Ising triangular-lattice fragment of seven spins with a mode that stretches one bond and shortens another

With Pauli matrices X, Y, Z, and no cut-off on the quanta, whose energy is the unit,
H = h + a†a + gV(a + a†), g = 1,
h = X₁ + X₂ + X₃ + X₄ + X₅ + X₆ + X₇ − 0.5(Z₁Z₂ + Z₁Z₃ + Z₂Z₃ + Z₂Z₄ + Z₄Z₅ + Z₅Z₆ + Z₅Z₇ + Z₆Z₇),
V = Z₁Z₂ − Z₅Z₆.
Enclose the lowest energy E.

Bounds are rounded outwards (lower ones down, upper ones up). Gaps come from the printed numbers.

h has the lowest level −7.602. With |A|² = A†A, dropping |a + gV|² leaves h − V² ≥ −9.944, where
V² = 2 − 2Z₁Z₂Z₅Z₆.
The bound ignores the commutators
C = [h, V] = −2i(Y₁Z₂ + Z₁Y₂ − Y₅Z₆ − Z₅Y₆),
D = [V, C] = −4(X₁ + X₂ + X₅ + X₆),
C†C = 16 + 8(X₁X₂ + X₅X₆) − 8(Y₁Z₂Y₅Z₆ + Y₁Z₂Z₅Y₆ + Z₁Y₂Y₅Z₆ + Z₁Y₂Z₅Y₆).

Eigenstates have ⟨[H, Va]⟩ = ⟨(C − V)a − gV²⟩ = 0. Adding cg times this and its adjoint turns the square into |a + g(1 − c)V − gcC|², and leaves h − g²[(1 + c²)V² − c(1 − c)D + c²C†C]. Its lowest level, a lower bound on E for any c, is at least −9.577 at c = 0.03, −9.371 at 0.05, −8.982 at 0.1, −9.026 at 0.15 and −10.103 at 0.2 (near the best of eleven values tried, 60 ms in all). For c = 0.1 the operator is
h − 1.01V² + 0.09D − 0.01C†C = −2.18 + 0.64(X₁ + X₂ + X₅ + X₆) + X₃ + X₄ + X₇ − 0.08(X₁X₂ + X₅X₆) − 0.5(Z₁Z₂ + Z₁Z₃ + Z₂Z₃ + Z₂Z₄ + Z₄Z₅ + Z₅Z₆ + Z₅Z₇ + Z₆Z₇) + 0.08(Y₁Z₂Y₅Z₆ + Y₁Z₂Z₅Y₆ + Z₁Y₂Y₅Z₆ + Z₁Y₂Z₅Y₆) + 2.02Z₁Z₂Z₅Z₆.

The adiabatic bound works with the coordinate q = (a + a†)/2 instead. The zero-point energy of an oscillator of frequency κ gives a†a ≥ (1 − κ²)q² − (1 − κ)/2, and what is left can be minimized at each q. The lowest level of h + 2qV is concave in q, so it lies above its chords, and its slope is at most 4 in size. At q = 0, ±0.4, …, ±2.4 it is at least −7.602, −7.887, −8.675, −9.8, −11.113, −12.528, −14.002. With κ = 0.1 the worst piece is −5.453 − 3.5375q + 0.99q² − 0.45, at q ≈ 1.787, so E ≥ −9.064. A finer and wider grid gives −9.054 at κ = 0.1, and a coherent state at q = 1.8 gives E ≤ −8.570.

Ritz gives −7.958 with 1 quantum, −8.143 with 2, −8.422 with 4, −8.639 with 8 and −8.6568703 with 16. From below, E ≥ x if every 128×128 pivot Fₙ = h + n − x − (n + 1)g²VFₙ₊₁⁻¹V is positive, where a completed square shows Fₙ ≥ n/2 for large n. With that and Ritz at 32 quanta, E is in [−8.6568716, −8.6568715] (0.9 s). Relative to the shift from h's level (≈ 1.05) the gaps are 123% (square), 31% (commutator) and 38% (adiabatic).

uncertified means | h | V² | D | C†C
lowest level at c = 0 | −7.09 | 2.86 | 13.44 | 17.70
at c = 0.1 | −6.80 | 3.09 | 12.02 | 14.73
Ritz state, with ⟨a†a⟩ ≈ 2.7 | −5.73 | 3.36 | 7.92 | 28.55

As g varies, with the lower bounds on the left:
g | square | commutator (c) | adiabatic (κ) | E | coherent state
0.25 | −7.715 | −7.645 (0.15) | −7.632 (0.94) | [−7.625, −7.624] | −7.601
0.5 | −8.081 | −7.785 (0.15) | −7.732 (0.75) | [−7.705, −7.704] | −7.601
0.75 | −8.784 | −8.084 (0.15) | −7.997 (0.3) | [−7.900, −7.899] | −7.603
1 | −9.944 | −8.982 (0.1) | −9.054 (0.1) | [−8.657, −8.656] | −8.570
1.5 | −14.005 | −13.227 (0.05) | −13.609 (0.05) | [−13.122, −13.121] | −13.108
2 | −20.488 | −20.010 (0.03) | −20.475 (0) | [−19.977, −19.976] | −19.973